Is there a bond in the 5gδ state of FH⁹⁺?

An electron in ℝ³ has H = −½Δ − 9/r_A − 1/r_B in atomic units, with A and B fixed R apart. In ξ = (r_A+r_B)/R and η = (r_B−r_A)/R, the level that becomes 5g in the united atom, 5gδ, has axial angular momentum m = 2, no node in ξ and 2 nodes in η. With its energy E(R), does W = E + 9/R have a well, or dip under its limit at infinite R?

Bounds are rounded outwards (lower ones down, upper ones up), with distances after "good to" rounded up. The percentage and the limit on t come from the printed numbers, and are rounded down.

3dδ, 4fδ and 5gδ never cross, so at large R they end at −9/2 (n = 3 on A), −81/32 (n = 4 on A) and −81/50 (n = 5 on A), 5gδ with parabolic numbers n₁ = 0, n₂ = 2. There W ≈ −81/50 + 8/R − 5/(3R²) (uncertified), which repels at long range through the charges 1 and 8 of the fragments.

With E = −2p²/R², 2r_Ar_B(H−E) is the sum of X = −∂(ξ²−1)∂ + 4/(ξ²−1) + p²(ξ²−1) − 10Rξ on ξ > 1 and Y = −∂(1−η²)∂ + 4/(1−η²) + p²(1−η²) − 8Rη on |η| < 1. X's lowest eigenvalue α and Y's third β grow with p and cancel at the level, so 5gδ lies above a trial energy exactly when α + β > 0 there. On Laguerre and Legendre series, X and Y are diagonal plus a sum of squares. Dropping the squares beyond a cut gives exact floors under α and β, and zeroing the coefficients beyond it gives ceilings. At R = 50, cuts at N Laguerre and L Legendre terms give:
N | L | W ≥ | W ≤ | above −81/50?
2 | 18 | −4.223 | −1.127 | undecided
2 | 20 | −2.986 | −1.247 | undecided
2 | 23 | −1.716 | −1.377 | undecided
2 | 26 | −1.572 | −1.440 | yes
2 | 29 | −1.473 | −1.457 | yes
2 | 32 | −1.462 | −1.460 | yes

By the virial theorem the product RE falls as R grows, with slope −⟨−½Δ⟩. So a floor under E at R keeps W ≥ −81/50 inwards as far as (RE + 9)/(−81/50). From R = 50:
E(50) ≥ −1.65, so RW ≥ 50×(−1.65) + 9 = −73.5, good to 45.4.
E(45.4) ≥ −1.65, so RW ≥ 45.4×(−1.65) + 9 = −65.91, good to 40.7.
E(40.7) ≥ −1.65, so RW ≥ 40.7×(−1.65) + 9 = −58.155, good to 35.9.
E(35.9) ≥ −1.65, so RW ≥ 35.9×(−1.65) + 9 = −50.235, good to 31.1.
E(31.1) ≥ −1.66, so RW ≥ 31.1×(−1.66) + 9 = −42.626, good to 26.4.
E(26.4) ≥ −1.67, so RW ≥ 26.4×(−1.67) + 9 = −35.088, good to 21.7.
E(21.7) ≥ −1.67, so RW ≥ 21.7×(−1.67) + 9 = −27.239, good to 16.9.
E(16.9) ≥ −1.69, so RW ≥ 16.9×(−1.69) + 9 = −19.561, good to 12.1.
E(12.1) ≥ −1.72, so RW ≥ 12.1×(−1.72) + 9 = −11.812, good to 7.3.
E(7.3) ≥ −1.79, so RW ≥ 7.3×(−1.79) + 9 = −4.067, good to 2.6.
E(2.6) ≥ −2, so RW ≥ 2.6×(−2) + 9 = 3.8, which isn't negative.
These 11 steps (80 ms) prove W ≥ −81/50 for all R ≤ 50. They exclude neither a well above −81/50 nor one beyond 50. The 8/R alone would allow steps of 8/(81/50) ≈ 4.94; the first is 4.6, and the shortest but the last 4.6.

At R = 50, E ≤ −1.6406 lies at least 0.0206 under −81/50, which is at least 11.4% of the repulsion 9/50. Multiplying both charges by t and dividing R by t multiplies E by t² and the repulsion by t³, so 5gδ would dip under its limit for t < 0.114.